Delsarte–Yudin bounds for 7 particles on a circle with the attractive–repulsive power law r⁴ − 8r

N = 7 classical particles lie on the unit circle in ℝ², and r is the chord between two. The energy E sums r⁴ − 8r over all 21 pairs, and E₀ is its minimum. Particles may coincide.

Bounds are rounded outwards (lower ones down, upper ones up). Gaps and the slack on the trial come from the printed bounds.

Write r⁴ − 8r as f(t), with t = x·y = 1 − r²/2. For a pair at the angle θ put P_k(t) = cos kθ. By the addition theorem, each structure factor S_k = 1 + (2/7) Σ_pairs P_k(t) is a sum of squares. For h = Σ c_k P_k,
E = 24.5 c₀ − 3.5 h(1) + Σ_pairs (f − h) + 3.5 Σ_(k≥1) c_k S_k,
so E₀ ≥ 24.5 c₀ − 3.5 h(1) if h ≤ f and c₁, c₂, … ≥ 0. Numerically f = −4.19 − 1.21 P₁ + 3.36 P₂ + 0.582 P₃ + 0.323 P₄ + 0.206 P₅ + 0.142 P₆ + … The negative P₁ term rules out h = f.

Linear programs find h, and interval arithmetic proves h ≤ f. The dual optimum (uncertified) gives a particle w partners at each contact point t, and its first negative S_k shows the least degree worth trying next.
degree | t (w) with w ≥ 0.01 | f(t) | lower bound | next S_k ≤ −0.002 (k ≤ 30) | seconds
1 | 0.206 (6) | −7.56 | −158.8 | S₂ = −4.5 | 0.03
2 | 0.645 (6) | −6.237 | −131.0 | S₃ = −4.2 | 0.03
3 | −0.092 (2), 0.791 (4) | −7.053, −4.998 | −119.55 | S₄ = −0.56 | 0.04
4 | −0.035 (2.2), 0.807 (3.8) | −7.225, −4.821 | −119.49 | S₅ = −3.2 | 0.04
5 | 0.134 (2.8), 0.87 (3.2) | −7.529, −4.012 | −118.22 | S₆ = −4.1 | 0.04
7 | −0.158 (1.3), 0.452 (2.2), 0.899 (2.5) | −6.811, −7.174, −3.555 | −117.22 | S₈ = −2.6 | 0.05
9 | −0.304 (0.75), 0.157 (1.4), 0.624 (1.8), 0.919 (2) | −6.118, −7.545, −6.372, −3.194 | −116.81 | S₁₀ = −1.1 | 0.06
12 | −0.335 (0.56), 0.01 (1), 0.392 (1.3), 0.719 (1.5), 0.931 (1.7) | −5.943, −7.337, −7.343, −5.681, −2.953 | −116.71 | S₁₃ = −0.41 | 0.07
30 | −0.354 (0.41), …, 0.641 (0.2), 0.736 (1.3), 0.888 (0.03), 0.932 (1.6) | −5.832, …, −6.263, −5.534, −3.736, −2.932 | −116.70 | – | 0.1

The best of 300 descents has, numerically, 4 kinds of site (2 + 2 + 2 + 1). Its pairs lie at t = −0.739 (×1), −0.398 (×2), −0.018 (×2), 0.013 (×1), 0.361 (×2), 0.394 (×2), 0.686 (×2), 0.712 (×2), 0.715 (×1), 0.912 (×2), 0.924 (×2), 0.926 (×2), where f = −2.820, −5.557, −7.271, −7.342, −7.411, −7.339, −5.944, −5.744, −5.713, −3.322, −3.095, −3.054 (at the unrounded t). Its S_k start 3.6, 0.14, 0.27, 0.084, 0.081, 0.083. Its verified energy gives −116.70 ≤ E₀ ≤ −113.34. Random positions average −87.90, so the correlation energy (the amount that the upper bound saves) is 25.44. Relative to the correlation energy, the gap is 179% at degree 1, 69% at 2, 24% at 3, 24% at 4, 19% at 5, 15% at 7, 14% at 9, 13% at 12 and 13% at 30.

A short certificate is exactly
h = −4.942 + 2.3 P₂ + 1.09 P₃ + 0.18 P₅ + 0.12 P₆ + 0.04 P₈ + 0.01 P₉,
with h ≤ f proved on 17 subintervals. It has h(1) = −1.202 against f(1) = 0, so E₀ ≥ −116.88. Its slack on the trial is 3.54. From unrounded values, the S_k supply 63.5% of that, including S₂ (31.1%) and S₃ (29.4%). The table shares out the rest, assigning the trial's pairs to the nearest local minimum of f − h.
t | P₂, P₃, P₅, P₆, P₈, P₉ | f | h | pairs | share of slack
−0.283 | −0.84, 0.758, −0.991, 0.15, −0.663, −0.531 | −6.231 | −6.239 | 3 | 33.0%
0.196 | −0.923, −0.558, 0.834, −0.378, −0.007, 0.979 | −7.559 | −7.559 | 5 | 0.9%
0.556 | −0.382, −0.98, 0.193, 0.923, 0.004, −0.829 | −6.750 | −6.751 | 7 | 2.0%
0.921 | 0.696, 0.362, −0.417, −0.738, −0.998, −0.896 | −3.155 | −3.158 | 6 | 0.6%

The same h gives E₀ ≥ −2.471N² + 0.601N for every N.
N | lower | upper
5 | −58.77 | −56.89
6 | −85.35 | −82.76
7 | −116.88 | −113.34
8 | −153.34 | −148.63
9 | −194.75 | −188.62